Where Temple's bound loses for ¹A₁, ³A₁ and ³B₂ in LiH₃⁴⁺ (T shape, R = 1.5 bohr)

Two electrons move in the continuum around fixed nuclei: H(1), H(2) and H(3) are each a distance R from Li, with H(1) and H(2) opposite and H(3) at right angles to them, where R = 1.5. In atomic units Ĥ = h₁ + h₂ + 1/r₁₂, with h = −∇²/2 − 3/r_Li − 1/r_H(1) − 1/r_H(2) − 1/r_H(3). Energies omit the nuclear repulsion, 3·3/1.5 + 2·1/2.121 + 1/3 ≈ 7.276. The point group is C2v, with Li at (0, 0, −0.25), H(1) at (0, 1.50, −0.25), H(2) at (0, −1.50, −0.25) and H(3) at (0, 0, 1.25). In each of the sectors ¹A₁ (totally symmetric), ³A₁ and ³B₂ (transforming like y), the levels are E₀ ≤ E₁ ≤ …, with each multiplet counted once. How is a trial function's residual spread over kinetic energy, and what does weighting it gain?

Bounds are rounded outwards (lower ones and ρ down, upper ones up), and gaps and percentages come from the printed numbers. Gaps, w and w·m are rounded up, and shares of ‖r‖² down.

Certified lower bounds on the levels of h include −6.509 (1a₁), −3.256 (1b₂), −3.246 (2a₁), −2.808 (3a₁), −2.115 (4a₁), −1.855 (2b₂) and −1.644 (3b₂). Their sums bound the levels of Ĥ, as the repulsion is positive. Bazley's projection, 1/r₁₂ ≥ (Q r₁₂ Q)⁻¹ with Q spanned by the pairs of 44 orbitals, restores part of it:

sector | some low configurations without repulsion | Bazley's E₀ ≥ | Bazley's E₁ ≥
¹A₁ | (1a₁)² −13.018, 1a₁ 2a₁ −9.755, 1a₁ 3a₁ −9.317 | −11.429 | −8.940
³A₁ | 1a₁ 2a₁ −9.755, 1a₁ 3a₁ −9.317, 1a₁ 4a₁ −8.624 | −9.057 | −8.663
³B₂ | 1a₁ 1b₂ −9.765, 1a₁ 2b₂ −8.364, 1a₁ 3b₂ −8.153 | −9.043 | −7.862

For a normalized ψ of K symmetrized correlated Gaussians, λ = ⟨Ĥ⟩ is an upper bound and r = (Ĥ − λ)ψ is the residual. If λ < ρ ≤ E₁, then (Ĥ − E₀)(Ĥ − ρ) ≥ 0, which gives Temple's E₀ ≥ λ − ‖r‖²/(ρ − λ). Even with half its kinetic energy, h is certified to stay above −12. So with T the electrons' kinetic energy and any s > 0, Ĥ + c ≥ (T + s)/2 for c = 24 + s/2. Dividing the product by Ĥ + c discounts the residual's short wavelengths, and gives the weighted bound E₀ ≥ λ − μ(ρ + c)/(ρ − λ) for a certified μ ≥ 2⟨r|(T + s)⁻¹|r⟩. Both norms are rounded up far enough to cover the rounding of λ.

Both norms come from m(t) = ⟨r|exp(−tT)|r⟩, in which kinetic energies above about 1/t are damped: ‖r‖² = m(0), and μ must be at least 2∫exp(−st)m(t)dt over t > 0. That integrand is convex, so trapezoids overestimate it, and any μ ≥ Σ w·m will do. The weight w is exp(−st) times the lengths of the intervals beside t, with 2/s for the unbounded one. Each sector's first table has m for several bases, and that sum for the largest, all rounded up. Its second compares some smaller bases' gaps with their error, estimated by the height δ of their λ above the best one.

¹A₁ has ρ = −8.94, s = 5 and c = 26.5:

t | m, K = 16 | m, K = 64 | m, K = 256 | w | w·m
0 | 6.26 | 1.24 | 0.280 | 2.00×10⁻⁷ | 5.60×10⁻⁸
2×10⁻⁷ | not computed | not computed | 0.0301 | 1.00×10⁻⁶ | 3.01×10⁻⁸
1×10⁻⁶ | not computed | not computed | 0.00603 | 4.80×10⁻⁶ | 2.90×10⁻⁸
5×10⁻⁶ | not computed | 0.127 | 0.00162 | 1.90×10⁻⁵ | 3.08×10⁻⁸
2×10⁻⁵ | not computed | 0.0507 | 0.000575 | 9.50×10⁻⁵ | 5.47×10⁻⁸
0.0001 | 1.01 | 0.0178 | 0.000195 | 0.000480 | 9.36×10⁻⁸
0.0005 | 0.387 | 0.00502 | 6.18×10⁻⁵ | 0.00190 | 1.18×10⁻⁷
0.002 | 0.154 | 0.00166 | 2.03×10⁻⁵ | 0.00941 | 1.92×10⁻⁷
0.01 | 0.0380 | 0.000444 | 4.69×10⁻⁶ | 0.0457 | 2.15×10⁻⁷
0.05 | 0.00750 | 9.61×10⁻⁵ | 7.14×10⁻⁷ | 0.148 | 1.06×10⁻⁷
0.2 | 0.00122 | 1.66×10⁻⁵ | 8.48×10⁻⁸ | 0.203 | 1.73×10⁻⁸

The sum is at most 9.43×10⁻⁷. With μ = 9.43×10⁻⁷ and λ = −11.30176287 the gap is 9.43×10⁻⁷·17.56/2.36176287 ≤ 0.00000702, against Temple's 0.280/2.36176287 ≤ 0.119. So E₀ ∈ [−11.30176989, −11.30176287].

K | λ | δ | ‖r‖² | μ | Temple gap/δ | weighted gap/δ
4 | −11.248 | 0.0538 | 22.9 | 0.114 | 184 | 16
8 | −11.286 | 0.0158 | 13.1 | 0.0294 | 353 | 14
16 | −11.2990 | 0.00276 | 6.26 | 0.00640 | 961 | 17
32 | −11.30142 | 0.000343 | 3.40 | 0.000852 | 4198 | 18
64 | −11.301729 | 3.39×10⁻⁵ | 1.24 | 8.50×10⁻⁵ | 15488 | 19

³A₁ has ρ = −8.663, s = 5 and c = 26.5:

t | m, K = 16 | m, K = 64 | m, K = 256 | w | w·m
0 | 8.11 | 1.96 | 0.339 | 1.00×10⁻⁶ | 3.39×10⁻⁷
1×10⁻⁶ | not computed | not computed | 0.0330 | 5.00×10⁻⁶ | 1.65×10⁻⁷
5×10⁻⁶ | not computed | not computed | 0.0106 | 1.90×10⁻⁵ | 2.02×10⁻⁷
2×10⁻⁵ | not computed | 0.315 | 0.00388 | 9.50×10⁻⁵ | 3.69×10⁻⁷
0.0001 | 3.02 | 0.107 | 0.00135 | 0.000480 | 6.48×10⁻⁷
0.0005 | 1.10 | 0.0313 | 0.000522 | 0.00190 | 9.92×10⁻⁷
0.002 | 0.471 | 0.0113 | 0.000201 | 0.00941 | 1.90×10⁻⁶
0.01 | 0.140 | 0.00296 | 5.72×10⁻⁵ | 0.0457 | 2.62×10⁻⁶
0.05 | 0.0262 | 0.000616 | 1.17×10⁻⁵ | 0.148 | 1.74×10⁻⁶
0.2 | 0.00442 | 8.33×10⁻⁵ | 1.63×10⁻⁶ | 0.203 | 3.31×10⁻⁷

The sum is at most 9.31×10⁻⁶. With μ = 9.31×10⁻⁶ and λ = −9.044744 the gap is 9.31×10⁻⁶·17.837/0.381744 ≤ 0.000436, against Temple's 0.339/0.381744 ≤ 0.889. So E₀ ∈ [−9.045180, −9.044744].

K | λ | δ | ‖r‖² | μ | Temple gap/δ | weighted gap/δ
2 | −8.789 | 0.256 | 25.4 | 0.376 | 787 | 208
4 | −8.927 | 0.118 | 18.0 | 0.130 | 578 | 74
8 | −8.999 | 0.0457 | 12.9 | 0.0665 | 840 | 77
16 | −9.034 | 0.0107 | 8.11 | 0.0200 | 2043 | 90

³B₂ has ρ = −7.862, s = 5 and c = 26.5:

t | m, K = 16 | m, K = 64 | m, K = 256 | w | w·m
0 | 4.83 | 1.03 | 0.240 | 1.00×10⁻⁶ | 2.40×10⁻⁷
1×10⁻⁶ | not computed | not computed | 0.0100 | 5.00×10⁻⁶ | 5.00×10⁻⁸
5×10⁻⁶ | not computed | not computed | 0.00305 | 1.90×10⁻⁵ | 5.80×10⁻⁸
2×10⁻⁵ | not computed | 0.0724 | 0.00143 | 9.50×10⁻⁵ | 1.36×10⁻⁷
0.0001 | 1.03 | 0.0313 | 0.000565 | 0.000480 | 2.72×10⁻⁷
0.0005 | 0.404 | 0.0101 | 0.000210 | 0.00190 | 3.99×10⁻⁷
0.002 | 0.210 | 0.00352 | 8.81×10⁻⁵ | 0.00941 | 8.30×10⁻⁷
0.01 | 0.0575 | 0.00108 | 2.91×10⁻⁵ | 0.0457 | 1.33×10⁻⁶
0.05 | 0.0104 | 0.000223 | 6.14×10⁻⁶ | 0.148 | 9.09×10⁻⁷
0.2 | 0.00194 | 2.85×10⁻⁵ | 8.50×10⁻⁷ | 0.203 | 1.73×10⁻⁷

The sum is at most 4.40×10⁻⁶. With μ = 4.40×10⁻⁶ and λ = −9.0297972 the gap is 4.40×10⁻⁶·18.638/1.1677972 ≤ 0.0000703, against Temple's 0.240/1.1677972 ≤ 0.206. So E₀ ∈ [−9.0298675, −9.0297972].

K | λ | δ | ‖r‖² | μ | Temple gap/δ | weighted gap/δ
1 | −8.300 | 0.730 | 22.8 | 1.06 | 71 | 62
2 | −8.833 | 0.197 | 23.0 | 0.345 | 120 | 34
4 | −8.959 | 0.0708 | 16.2 | 0.105 | 209 | 25
8 | −9.012 | 0.0178 | 9.64 | 0.0335 | 471 | 31

At most 2.72 m(t) of ‖r‖² can lie at kinetic energies T < 1/t, so the rest lies higher. That share is shown for the largest basis, using a lower bound on its ‖r‖². The table also gives the factors by which the error and the two norms fall as K grows, and the enclosure's width relative to the ionization energy (the ion's ground energy, from a separate trial function, less this level's upper bound: −6.507 + 11.301 = 4.794 for ¹A₁, −6.507 + 9.044 = 2.537 for ³A₁, −6.507 + 9.029 = 2.522 for ³B₂).

sector | share of ‖r‖² | K | δ falls by | μ by | ‖r‖² by | width | seconds for the largest basis
¹A₁ | 1 − 2.72·0.0301/0.279 ≥ 70% at T > 5000000 | 16 → 64 | 81 | 75 | 5.0 | 0.00015% | 110
³A₁ | 1 − 2.72·0.0330/0.338 ≥ 73% at T > 1000000 | 4 → 16 | 11 | 6.5 | 2.2 | 0.017% | 110
³B₂ | 1 − 2.72·0.0100/0.239 ≥ 88% at T > 1000000 | 2 → 8 | 11 | 10 | 2.4 | 0.0028% | 110